Boundary terms in a cluster bound for the Kondo lattice model on the triangular necklace at n = 1

Spin-½ electrons move on an infinite one-dimensional lattice with sites A, B and C in each cell. Each site i also has a localized spin ½, labelled i′. Each cell's bonds, with the far end's cell offset in brackets, are of three types:
  α (in triangles): A–B, A–C, with t = 1
  β (in triangles): B–C, with t = 1
  γ (backbone): A–A(1), with t = 0.5
Coordination numbers are 4 for A, and 2 for B and C.

  H = −Σ_bonds t T_ij + Σ_sites J_K S_i·S_i′,

with T_ij = Σ_σ (c†_iσ c_jσ + h.c.), n_i = n_i↑ + n_i↓ and S_i the spin at i. Here J_K = 2. There is n = 1 electron per site, and e is the ground-state energy per site.

Take the clusters I = A0 B0 C0 and II = A0 B0 A1, with sites numbered 1 to 3 in that order. Sites are named by position, so B1 is site B of cell 1. Which equalities between the means of equivalent operators raise their lower bound on e most, starting from equal weights?

Bounds are rounded outwards (lower ones down, upper ones up). Gaps and percentages come from the printed numbers.

Averaging a ground state over the lattice's symmetries keeps its energy and gives equivalent terms equal means. The equivalent sites are B ~ C. So if a cluster operator h has the same total coefficient, for each type of term, as one cell of H − μ Σ n_i, then 3e − 3μ = ⟨h⟩, which is at least the lowest level λ of h over all sectors of particle number and Sᶻ. Each bound has its own best μ, and a cluster's means refer to a mixture of the lowest states of h with the right density. Cluster I has the bonds α 12 13, β 23. Cluster II has the bonds α 12, γ 13. Equal weights on all their symmetric copies give
  h on I = −(1/3)(T_12 + T_13) − T_23 + (2/9) S_1·S_1′ + (2/3)(S_2·S_2′ + S_3·S_3′) − μ[(1/9) n_1 + (1/3)(n_2 + n_3)],
  h on II = −(4/3) T_12 − 0.5 T_13 + (8/9)(S_1·S_1′ + S_3·S_3′) + (8/3) S_2·S_2′ − μ[(4/9)(n_1 + n_3) + (4/3) n_2],
and, adding the two λ, e ≥ −2.2444 at μ ≈ 0.17. The largest sector has 56 states. Some of the means that should agree are (uncertified)
  S_1·S_1′ in I −0.668, S_1·S_1′ in II −0.443, S_3·S_3′ in II −0.659;
  S_2·S_2′ in I −0.206, S_2·S_2′ in II −0.521;
  T_12 in I 0.445, T_12 in II 1.181;
  n_1 in I 1.081, n_1 in II 0.984, n_3 in II 0.996;
  n_2 in I 0.959, n_2 in II 1.020.

Upper bounds come from trial states. Uncorrelated sites, filled at random so as to minimize just the on-site terms, have energy −1.5. A Fermi sea among frozen local spins (hardly any net spin) gives e ≤ −1.2949. Matrix-product states of bond dimension 16, 40 and 100 give e ≤ −1.8587, −1.8661 and −1.8664. A gap is the distance from a lower bound to −1.8664, relative to the energy −1.5 + 1.8664 = 0.3664 gained over the uncorrelated sites.

If operators F and G are equivalent in the lattice, a multiple of F − G may be added to h, and the best one forces ⟨F⟩ = ⟨G⟩. Below, operators are averaged over the permutations generated by (2 3) in I. We write X_ij = Σ_σ (c†_iσ c_jσ + h.c.) n_i,−σ, Y_ij = Σ_σ (c†_iσ c_jσ + h.c.)(n_i,−σ − n_j,−σ)² and S_ij = ½ c†_i σ c_j + h.c. (σ being the Pauli matrices). For the five types of operator whose means disagree most, among simple ones on up to three orbitals, imposing just the most violated relation gives
  Y_12 in II − Y_12 in I, with mean 0.847: e ≥ −2.1761;
  T_12 in II − T_12 in I, with mean 0.736: e ≥ −2.2004;
  X_21 in II − X_21 in I, with mean 0.384: e ≥ −2.2009;
  n_2 S_1′·S_2′ in I − n_2 S_1′·S_2′ in II, with mean 0.378: e ≥ −2.2111;
  S_1′·S_2′ in I − S_1′·S_2′ in II, with mean 0.346: e ≥ −2.2180.
Each step below makes such trials and keeps the best, reoptimizing all coefficients. An arrow is a translation, and ~ another symmetry.
step | F | G | their sites | ⟨F⟩, ⟨G⟩ before | both after | lower bound | its rise as a share of the starting gap
1 | Y_12 in II | Y_12 in I | A0 B0 → A0 B0 | 1.111, 0.264 | 0.602 | −2.1761 | 18%
2 | S_2·S_2′ in I | S_2·S_2′ in II | B0 → B0 | −0.129, −0.605 | −0.529 | −2.0553 | 32%
3 | T_12 in II | T_12 in I | A0 B0 → A0 B0 | 1.028, 0.786 | 0.928 | −2.0149 | 11%
4 | n_3 S_1·S_1′ in II | n_1 S_3·S_3′ in II | A1 A0 ~ A0 A1 | −0.478, −0.613 | −0.532 | −1.9989 | 4.2%
5 | S_1·S_1′ in I | S_3·S_3′ in II | A0 → A1 | −0.461, −0.577 | −0.504 | −1.9911 | 2.1%
6 | n_2 S_1·S_1′ in II | n_2 S_1·S_1′ in I | B0 A0 → B0 A0 | −0.421, −0.504 | −0.490 | −1.9849 | 1.6%
7 | n_1 S_1′·S_2 in II | n_1 S_1′·S_2 in I | A0 B0 → A0 B0 | 0.135, 0.050 | 0.060 | −1.9794 | 1.5%
8 | S_2′·S_12 in I | S_2′·S_12 in II | B0 A0 → B0 A0 | 0.117, −0.018 | 0.074 | −1.9764 | 0.8%
9 | S_1′·S_12 in I | S_1′·S_12 in II | A0 B0 → A0 B0 | 0.063, −0.023 | 0.041 | −1.9740 | 0.6%

At step 2 the largest mismatch, 0.952 between n_1 n_2 in II and n_1 n_2 in I, would have gained 0.0136, against 0.1208 for the one kept. Steps 1, 4, 6, 7, 8 and 9 bring in operators that h did not contain. Rounded to three decimals, the final certificate, at μ = −0.127, adds to h
  −0.151(Y_12 in II − Y_12 in I) + 2.651(S_2·S_2′ in I − S_2·S_2′ in II) + 1.04(T_12 in II − T_12 in I) + 0.279(n_3 S_1·S_1′ in II − n_1 S_3·S_3′ in II) + 0.541(S_1·S_1′ in I − S_3·S_3′ in II) + 0.293(n_2 S_1·S_1′ in II − n_2 S_1·S_1′ in I) + 0.183(n_1 S_1′·S_2 in II − n_1 S_1′·S_2 in I) + 0.171(S_2′·S_12 in I − S_2′·S_12 in II) + 0.153(S_1′·S_12 in I − S_1′·S_12 in II).
With 0, 1, 2, … electrons the lowest levels are about 0.00, −2.79, −4.237, −4.237, −3.76, −2.13, 0.20 on I; 0.00, −0.92, −1.304, −1.304, −1.304, −1.280, 0.56 on II. The proved minima give e ≥ [−4.2373 − 1.3041 − 0.127 × 3]/3 ≥ −1.9742. A separate certificate, not shown, has less rounded coefficients, and its own minima over all particle numbers give −1.9740.

Optimizing the weights of H's terms imposes 7 relations and gives −1.9838. Whole families (on any orbitals, primed or not), with d_i = n_i↑ n_i↓ and P_ij = c†_i↑ c†_i↓ c_j↓ c_j↑ + h.c., add to that:
family | more relations | lower bound | share of that gap closed
+ S_k·S_ij | 3 | −1.9692 | 12%
+ d_k S_i·S_j | 9 | −1.9752 | 7.3%
+ X_ij | 3 | −1.9763 | 6.4%
+ n_k S_i·S_j | 9 | −1.9780 | 4.9%
+ S_i·S_j | 5 | −1.9801 | 3.2%
+ d_i | 3 | −1.9804 | 2.9%
+ n_i n_j | 1 | −1.9806 | 2.7%
+ n_i d_j | 3 | −1.9815 | 2.0%
+ P_ij | 1 | −1.9835 | 0.3%
+ the families on up to two orbitals together | 18 | −1.9706 | 11%
+ the families on up to three orbitals together | 39 | −1.9643 | 17%
The first eight families' largest mismatches at the optimized weights are S_1′·S_12 in I 0.080 against S_1′·S_12 in II −0.019; d_1 S_1′·S_2 in II 0.014 against d_1 S_1′·S_2 in I −0.016; X_12 in I 0.442 against X_12 in II 0.402; n_1 S_1′·S_2 in II 0.130 against n_1 S_1′·S_2 in I 0.048; S_1′·S_2 in II 0.132 against S_1′·S_2 in I 0.079; d_1 in I 0.127 against d_3 in II 0.084; n_1 n_2 in II 0.883 against n_1 n_2 in I 0.855; n_3 d_1 in II 0.046 against n_1 d_3 in II 0.011.
The families Y_ij and d_i d_j, with two relations in all, gain next to nothing alone and have no row. The last row took 0.9 s from a warm start, and the nine chosen relations reach 97% of its gain over their starting point.

The gap 0.0979 of the best bound splits among the terms of H by the difference of their uncertified means:
term | coefficient per site | mean in the bound | in the best trial state | part of the gap
S_i·S_i′ on A | 2/3 | −0.509 | −0.561 | −0.035
S_i·S_i′ on B and C | 4/3 | −0.565 | −0.590 | −0.033
T_ij on α bonds | −2/3 | 0.810 | 0.649 | 0.107
T_ij on β bonds | −1/3 | 0.580 | 0.667 | −0.029
T_ij on γ bonds | −1/6 | 0.830 | 0.303 | 0.088

Result: −1.9643 ≤ e ≤ −1.8664, a gap of 27%. The lower bound comes from adding the families on up to three orbitals together, by a separate certificate that is not shown.